Bottom of the lowest band, from local energies, in a hexagonal lattice with plane group p6mm

A particle in the infinite continuum has H = −∇² + V, where

V = −0.4 C₁
C₁ = cos(3x − 2y) + cos(3x − y) + cos(2x − 3y) + cos(2x + y) + cos(x − 3y) + cos(x + 2y)

The coordinates are the phases bᵢ·r of the cell's reciprocal basis, so ∇² = ∂x² + ∂x∂y + ∂y², with energies in units of ħ²b₁²/2m. Reciprocal vectors G = (h, j) have integer entries, and |G|² = h² + hj + j². Bound the least energy E₀, which is measured from V's mean.

Bounds are rounded outwards (lower ones down, upper ones up). Percentages come from the printed numbers.

Term by term, V ≥ v = −(0.4×6) = −2.4. To improve on E₀ ≥ −2.4, write H = (∇ + ∇S)†·(∇ + ∇S) + ε, with S real and periodic. Here ε = V + ∇²S − |∇S|² is the local energy of exp(−S). The first term is nonnegative and annihilates exp(−S), so min ε ≤ E₀ ≤ max ε (Barta).

Build S from C₁. Each symmetrized wave C below has −∇²C = tC, so its coefficient in ∇Cᵢ·∇Cⱼ is that in CᵢCⱼ times (tᵢ + tⱼ − t)/2.

wave | t | size at most
C₁ | 7 | 6
C₂ = cos x + cos y + cos(x − y) | 1 | 3
C₃ = cos(2x − y) + cos(x − 2y) + cos(x + y) | 3 | 3
C₄ = cos(4x − 2y) + cos(2x − 4y) + cos(2x + 2y) | 12 | 3
C₅ = cos 4x + cos 4y + cos(4x − 4y) | 16 | 3
C₆ = cos(5x − 4y) + cos(5x − y) + cos(4x − 5y) + cos(4x + y) + cos(x − 5y) + cos(x + 4y) | 21 | 6
C₇ = cos 5x + cos 5y + cos(5x − 5y) | 25 | 3
C₈ = cos(6x − 3y) + cos(3x − 6y) + cos(3x + 3y) | 27 | 3
C₉ = cos(6x − 4y) + cos(6x − 2y) + cos(4x − 6y) + cos(4x + 2y) + cos(2x − 6y) + cos(2x + 4y) | 28 | 6

C₁² = 3 + C₂ + C₃ + C₁ + C₄ + C₅ + C₆ + C₇ + C₈ + (1/2) C₉, so |∇C₁|² = 21 + (13/2) C₂ + (11/2) C₃ + (7/2) C₁ + C₄ − C₅ − (7/2) C₆ − (11/2) C₇ − (13/2) C₈ − (7/2) C₉

For S = s₁C₁, ε has mean −21 s₁², and its terms include C₁ times −0.4 − 7 s₁ − 3.5 s₁².

The coefficient −2/35 would make ∇²S cancel V. Tuned for a term-by-term estimate, S = −0.059 C₁ gives
ε = −0.073101 + 0.0008165 C₁ − 0.0226265 C₂ − 0.0191455 C₃ − 0.003481 C₄ + 0.003481 C₅ + 0.0121835 C₆ + 0.0191455 C₇ + 0.0226265 C₈ + 0.0121835 C₉.
The waves add up to at most 0.42262 in size, so E₀ ≥ −0.4958.

Subdivision proves −0.2776 ≤ ε ≤ 0.079 everywhere.

Since min ε is concave in S, it can be maximized numerically, and then proved by subdivision. The listed waves join S in order of their terms' sizes in the last ε above. The shortfall is measured from the upper end of −0.073897 ≤ E₀ ≤ −0.073896, which Ritz's method and a Schur complement give in 506 fully symmetric functions (the ground state is positive, so it has that symmetry).

waves in S | rounded coefficient of C₁ | E₀ ≥ | relative shortfall | time
C₁ | −0.059 | −0.2776 | 276% | 20 ms
+ C₆, C₉ | −0.060 | −0.1676 | 127% | 35 ms
+ C₂, C₃, C₈ | −0.057 | −0.1275 | 73% | 51 ms
+ C₄, C₅, C₇ | −0.058 | −0.0995 | 35% | 0.1 s
+ 9 more from the previous row's ε | −0.059 | −0.0782 | 5.8% | 0.2 s
+ 18 more from the previous row's ε | −0.059 | −0.07407 | 0.24% | 2.0 s

Add one wave to C₁ and optimize again, for six of the eight others. C₂ with a rounded coefficient of −0.037 gives E₀ ≥ −0.2254 (removing 26% of the shortfall), C₃ with −0.021 gives −0.2227 (27%), C₆ with 0.0015 gives −0.2105 (33%), C₇ with 0.0023 gives −0.2222 (27%), C₈ with 0.0023 gives −0.2189 (29%) and C₉ with 0.0012 gives −0.2042 (36%).

Second-order perturbation theory gives −0.4²×3/7 ≈ −0.06857, which is provably too high, by about 7.2% of |E₀|.